Bounds on ground-state correlations in the spinless t–V model on a two-dimensional net with triangles, four-rings, 8-rings and five sites per cell at n = 4/5

Spinless fermions move on an infinite two-dimensional lattice with sites A, B, C, D and E in each cell. Each cell's bonds, with the far end's cell offset in brackets, are of four types:
  α: A–B, A–D
  β: B–C, B–E, C–D, D–E
  γ: C–E
  δ: C–C(1,0), E–E(1,1)
Coordination numbers are 2 for A, 3 for B and D, and 5 for C and E.

  H = Σ_bonds [−t T_ij + V n_i n_j],

with T_ij = c†_i c_j + h.c. and n_i = c†_i c_i. Here t = 1 and V = −0.5. There are n = 4/5 fermions per site, or 4 per cell, and e is the ground-state energy per site. What can be proved about ⟨n(C00) n(C10)⟩ and ⟨T(C00,C10)⟩ and about other local means, in any ground state averaged over the translations and point symmetries of H? Sites are named by position, so B10 is site B of cell (1,0).

Bounds and proved ranges are rounded outwards (lower ends down, upper ends up), and a tiny safety margin can shift even round values. Percentages and ratios come from the printed numbers.

The state's expectation values (moments) have the given density, and obey four more kinds of constraint. Minimizing and maximizing a mean over all symmetric moments that do so is a semidefinite program, whose dual certifies the range.

Positivity: ⟨O†O⟩ ≥ 0 for every O on one bond, and for all linear combinations of the following. Operators are taken from windows: those of radius 0 to 3, counted in bonds, around the sites B00 C00 D00 E00 B10 C10 D10 E10 hold 8, 16, 40 and 78 sites. The largest supplies c_i. That of radius 1 supplies n_i; c†_i c_j; c_i c_j; ñ_i c_j. Here a pair i, j is a bond; ñ_i = n_i − ½. Adjoints are included. Positivity is also imposed for all O on the sites A00 B00 C00 D00 E00 C10. These involve 848 moments and give e ≥ −1.06272.

Energy: a ground state lies below every trial state. Uncorrelated sites, filled at random, have energy −0.576. A Hartree–Fock state with about equal densities on equivalent sites gives e ≤ −1.05878. Separate strips holding 17/18 of the bonds, in matrix-product states of bond dimension 50, give e ≤ −1.05093. So the moments' energy is held below −1.05878.

Stationarity: ⟨[H, O]⟩ = 0 for every number-conserving O. A search among O of low degree gave 31 independent equations with no new moments, raising the bound to −1.06264. Of five simple examples, the three most violated without stationarity follow.
O = c†_i c_j − h.c., with i = C00, j = B00, gives after merging equivalent terms
  −2⟨n(B00)⟩ + 2⟨n(C00)⟩ + ⟨T(A00,C00)⟩ − ⟨T(B00,C00)⟩ − ⟨T(B00,D00)⟩ + ⟨T(C00,E00)⟩ − 2⟨T(B00,C10)⟩ + 0.5⟨n(A00) T(B00,C00)⟩ − 0.5⟨n(B00) T(C00,D00)⟩ − ⟨n(C10) T(B00,C00)⟩ = 0.
Without stationarity, the moments found at the lowest and highest ⟨n(C00) n(C10)⟩ make it −0.09 and 0.10.
O = n_k c†_i c_j − h.c., with i = C00, j = B00, k = D00, gives after merging equivalent terms
  2⟨n(B00) n(C00)⟩ − 2⟨n(B00) n(D00)⟩ + ⟨n(B00) T(A00,C00)⟩ − 1.5⟨n(B00) T(C00,D00)⟩ − ⟨n(C00) T(B00,D00)⟩ + ⟨n(B00) T(C00,E00)⟩ − 2⟨n(B00) T(D00,C10)⟩ + 0.5⟨n(A00) n(B00) T(C00,D00)⟩ + ⟨T(A00,B00) T(C00,D00)⟩ + ⟨T(B00,C00) T(D00,E00)⟩ − ⟨n(B00) n(C10) T(C00,D00)⟩ = 0.
Without stationarity, the moments found at the lowest and highest ⟨n(C00) n(C10)⟩ make it −0.09 and 0.10.
O = n_k c†_i c_j − h.c., with i = B00, j = C00, k = A00, gives after merging equivalent terms
  2⟨n(A00) n(B00)⟩ − 2⟨n(A00) n(C00)⟩ + 0.5⟨n(A00) T(B00,C00)⟩ − ⟨n(B00) T(A00,C00)⟩ + ⟨n(A00) T(B00,D00)⟩ − ⟨n(A00) T(C00,E00)⟩ + 2⟨n(A00) T(B00,C10)⟩ + 0.5⟨n(A00) n(B00) T(C00,D00)⟩ + ⟨T(A00,B00) T(C00,D00)⟩ + ⟨n(A00) n(C10) T(B00,C00)⟩ = 0.
Without stationarity, the moments found at the lowest and highest ⟨n(C00) n(C10)⟩ make it 0.08 and −0.10.

Stability: the state is a ground state of H − μN for some chemical potential μ, so ⟨O†[H − μN, O]⟩ ≥ 0. This is imposed for linear combinations of one-site operators from the window of radius 1. Since μ is unknown, they have to conserve N. For Hermitian O it is the sum rule ⟨[O, [H, O]]⟩ ≥ 0:
  O = n(C00) gives 2⟨T(B00,C00)⟩ + ⟨T(C00,E00)⟩ + 2⟨T(C00,C10)⟩ ≥ 0.

The table has the proved ranges as constraints are added, and then as some are weakened again.
constraints | ⟨n(C00) n(C10)⟩ | ⟨T(C00,C10)⟩ | seconds
single bonds and energy | 0.005 to 0.968 | −0.168 to 0.995 | 0.1
positivity and energy | 0.623 to 0.813 | 0.127 to 0.305 | 11
+ stationarity | 0.648 to 0.785 | 0.145 to 0.280 | 10
+ stability | 0.648 to 0.785 | 0.145 to 0.280 | 10
no energy ceiling | 0.193 to 1.000 | −0.001 to 0.501 | 7
no energy ceiling and no stability | 0.149 to 1.000 | −0.522 to 0.501 | 7
For ⟨n(C00) n(C10)⟩, stationarity narrows the range by 28%. With no ceiling it is 5.9 times as wide, and there stability cuts 5.2% of the range. For ⟨T(C00,C10)⟩, stationarity narrows the range by 24%. With no ceiling it is 3.7 times as wide, and there stability cuts 51% of the range.

With all constraints, the proved ranges are these, beside uncertified values.
mean | bonds apart | proved range | best trial state
⟨n(B00)⟩ | 0 | 0.763 to 0.799 | 0.773
⟨n(C00)⟩ | 0 | 0.811 to 0.887 | 0.865
⟨n(A00)⟩ | 0 | 0.700 to 0.781 | 0.723
⟨T(C00,C10)⟩ | 1 | 0.145 to 0.280 | 0.189
⟨T(C00,E00)⟩ | 1 | −0.109 to 0.045 | −0.064
⟨T(B00,C00)⟩ | 1 | 0.248 to 0.276 | 0.267
⟨T(A00,B00)⟩ | 1 | 0.419 to 0.530 | 0.499
⟨T(B00,C10)⟩ | 2 | −0.129 to −0.086 | −0.108
⟨T(B00,D00)⟩ | 2 | −0.474 to −0.403 | −0.454
⟨T(A00,C00)⟩ | 2 | −0.299 to −0.255 | −0.287
⟨n(C00) n(C10)⟩ | 1 | 0.648 to 0.785 | 0.740
⟨n(A00) n(B00)⟩ | 1 | 0.464 to 0.579 | 0.497
⟨n(C00) n(E00)⟩ | 1 | 0.663 to 0.787 | 0.748
⟨n(B00) n(C00)⟩ | 1 | 0.637 to 0.661 | 0.651
⟨n(B00) n(C10)⟩ | 2 | 0.639 to 0.678 | 0.666
⟨n(A00) n(C00)⟩ | 2 | 0.590 to 0.625 | 0.605

The ranges prove, for instance, ⟨n(C00)⟩ > ⟨n(B00)⟩, ⟨n(C00)⟩ > ⟨n(A00)⟩, ⟨T(A00,B00)⟩ > ⟨T(C00,C10)⟩ and ⟨T(A00,B00)⟩ > ⟨T(B00,C00)⟩. The energy itself is known to 0.80% of the 0.48278 gained over the uncorrelated sites: −1.06264 ≤ e ≤ −1.05878.